Six-state clock model on the pyrochlore lattice, with J₁, J₂ and J₃′

The infinite pyrochlore lattice has sites (0,0,0), (1,1,0), (1,0,1), (0,1,1), repeated with periods (2,2,0), (2,0,2) and (0,2,2), with metric R² = x² + y² + z². Each site has an angle φ that is a multiple of 60°, and H = Σ 2J cos(φᵢ − φⱼ), counting each pair once, with couplings labelled by symmetry class.

class | R² | example | pairs per site
1 | 2 | (0,0,0) to (1,1,0) | 3
2 | 6 | (0,0,0) to (2,−1,1) | 6
3′ | 8 | (0,0,0) to (2,2,0), a site at its midpoint | 3

Bound the ground-state energy per site, E₀, for (J₁, J₂, J₃′) = (2, 1, 1) and (5, −3, 4).

With spatial averages C = ⟨2cos(φᵢ − φⱼ)⟩, the energy per site is E = 3J₁C₁ + 6J₂C₂ + 3J₃′C₃′. An inequality that holds in every state of a small cluster can be averaged over all the cluster's symmetry images. That makes it a linear constraint on these moments in any configuration, periodic or not. Below, a, b, c, … are the values on a cluster's sites, in order, and brackets give the classes of their pairs. Each step adds a constraint that the last optimum violates, and minimizes E again. The steps were picked from a wider search, with the final certificate known.

For (2, 1, 1), E = 6C₁ + 6C₂ + 3C₃′. Term by term, E ≥ −30 at the moments (C₁, C₂, C₃′) = (−2, −2, −2).
On the equilateral triangle a (2,2,0), b (1,0,1), c (3,1,2) [all pairs in class 2], with [ab] for 2cos(a − b), [ab] + [ac] + [bc] ≥ −3 in all 6³ states, so L₁ = 1 + C₂ ≥ 0. It was −1 at the last optimum; now linear programming gives E ≥ −24 at (−2, −1, −2).
On the equilateral triangle a (0,0,0), b (1,1,0), c (1,0,1) [all pairs in class 1], [ab] + [ac] + [bc] ≥ −3 in all 6³ states, so L₂ = 1 + C₁ ≥ 0. It was −1; now E ≥ −18 at (−1, −1, −2).
On (0,0,0), (1,1,0), (2,2,0) [ab, bc in class 1; ac in 3′], [ab] + 2[ac] + [bc] ≥ −4 in all 6³ states, so L₃ = 2 + C₁ + C₃′ ≥ 0. It was −1; now E ≥ −15 at (−1, −1, −1).
On the octahedron a (2,1,−1), b (1,2,−1), c (0,0,0), d (2,2,0), e (1,0,1), f (0,1,1), add these lines, whose means follow the arrows:
  [ab] + [ad] + [bd] + [ce] + [cf] + [ef] → 6C₁
  [ac] + [ae] + [bc] + [bf] + [de] + [df] → 6C₂
  [af] + [be] + [cd] → 3C₃′
Over 6⁶ states the least sum is −6, so L₄ = 2 + 2C₁ + 2C₂ + C₃′ ≥ 0. It was −3; now E ≥ −6 at (−1, −1, 2).
The certificate is E + 6 = 3L₄, in which no term is negative. From above, a search of periodic cells suggests φ = 300° where z ≡ 0 mod 3; φ = 180° for 2; otherwise φ = 60° (12-site cell). Per cell 2cos(φᵢ − φⱼ) sums to 0 over 36, −72 over 72 and 0 over 36 pairs, and the moments are (0, −1, 0), so E₀ = −6.
Relative to the ordering energy (a uniformly random configuration’s energy minus this one’s), 6, the gap went 400%, 300%, 200%, 150%, 0, and dropping one constraint reopens it to 150% (L₄). The simpler choice of φ = 300° at (0,1,1); φ = 180° at (1,1,0); φ = 120° at (0,0,0); otherwise φ = 0°, with periods (2,2,0), (2,0,2), (0,2,2) (4-site cell) has moments (−2/3, −2/3, 2), so the certificate's nonzero term is L₄ = 4/3, and it lies 3·(4/3) = 4 above the lower bound.

For (5, −3, 4), E = 15C₁ − 18C₂ + 12C₃′. With L₁ to L₄, E ≥ −63 at (−1, 2, −1).
On (0,0,0), (1,1,0), (2,−1,1) [ab in 1; ac, bc in 2], 2[ab] − 3[ac] − 3[bc] ≥ −8 in all 6³ states, so L₅ = 4 + C₁ − 3C₂ ≥ 0. It was −3; now E ≥ −48 at (0, 4/3, −2).
On (0,0,0), (2,2,0), (1,0,1) [ac in 1; bc in 2; ab in 3′], 2[ab] − [ac] − [bc] ≥ −4 in all 6³ states, so L₆ = 4 − C₁ − C₂ + 2C₃′ ≥ 0. It was −4/3; now E ≥ −234/5 at (−2/5, 6/5, −8/5).
On the rectangle a (2,1,−1), b (0,0,0), c (2,2,0), d (0,1,1) [ac, bd in 1; ab, cd in 2; ad, bc in 3′], −[ab] − [ac] + [ad] + [bc] − [bd] − [cd] ≥ −4 in all 6⁴ states, so L₇ = 2 − C₁ − C₂ + C₃′ ≥ 0. It was −2/5; now E ≥ −324/7 at (−4/7, 8/7, −10/7).
On the tetrahedron a (−1,−1,0), b (0,0,0), c (1,0,1), d (0,1,1) [ab, bc, bd, cd in 1; ac, ad in 2], −[ab] − 2[ac] − 2[ad] + [bc] + [bd] + 2[cd] ≥ −6 in all 6⁴ states, so L₈ = 6 + 3C₁ − 4C₂ ≥ 0. It was −2/7; now E ≥ −498/11 at (−6/11, 12/11, −16/11).
On a cluster of 5 sites, optimized weights (not listed), checked on all 6⁵ states, give L₉ = 60 + 29C₁ − 30C₂ + 13C₃′ ≥ 0. It was −82/11; now E ≥ −1575/38 at (−17/38, 17/19, −59/38).
The certificate is E + 1575/38 = (207/76)L₃ + (99/38)L₇ + (39/76)L₉. Take φ = 300° at (1,0,−3), (2,1,−1), (1,2,−1), (0,0,0), (3,3,0), (1,4,1), (0,5,1), (3,0,3), (0,3,3), (0,3,7); φ = 240° at (0,0,−4), (0,−2,−2), (3,1,−2), (0,−2,2), (3,1,2), (2,2,4), (3,3,4), (0,1,5), (1,4,5), (1,−1,6); φ = 180° at (1,−2,−1), (0,3,−1), (2,2,0), (1,5,0), (1,0,1), (0,1,1), (0,−1,3), (1,2,3), (0,−1,7), (1,2,7); φ = 120° at (1,1,−4), (2,0,−2), (1,3,−2), (2,0,2), (1,3,2), (0,4,4), (1,5,4), (1,0,5), (2,3,5), (0,2,6); φ = 60° at (0,1,−3), (1,4,−3), (0,−1,−1), (3,0,−1), (1,1,0), (0,4,0), (3,2,1), (2,3,1), (1,−2,3), (2,1,3); otherwise φ = 0°, with periods (4,0,0), (2,6,0), (2,0,10) (60-site cell). Per cell 2cos(φᵢ − φⱼ) sums to −108 over 180, 240 over 360 and −156 over 180 pairs, and the moments are (−3/5, 2/3, −13/15), so −1575/38 ≤ E₀ ≤ −157/5. The gap, (207/76)·(8/15) + (99/38)·(16/15) + (39/76)·(34/3) = 1909/190, comes from L₃ = 8/15, L₇ = 16/15 and L₉ = 34/3. The search did not close it.
Relative to the ordering energy, 157/5, the gap went 101%, 53%, 49%, 47%, 44%, 32%, and dropping one constraint widens it to 37% (L₃), 35% (L₇) or 44% (L₉). The simpler choice of φ = 300° where 2x + y ≡ 1 mod 4; φ = 240° for 2; φ = 120° for 3; otherwise φ = 60° (8-site cell) has moments (−2/3, 2/3, −2/3), so the certificate's nonzero terms are L₃ = 2/3, L₇ = 4/3 and L₉ = 12, and it lies (207/76)·(2/3) + (99/38)·(4/3) + (39/76)·12 = 435/38 above the lower bound.

The searches whose results were kept took 3 s.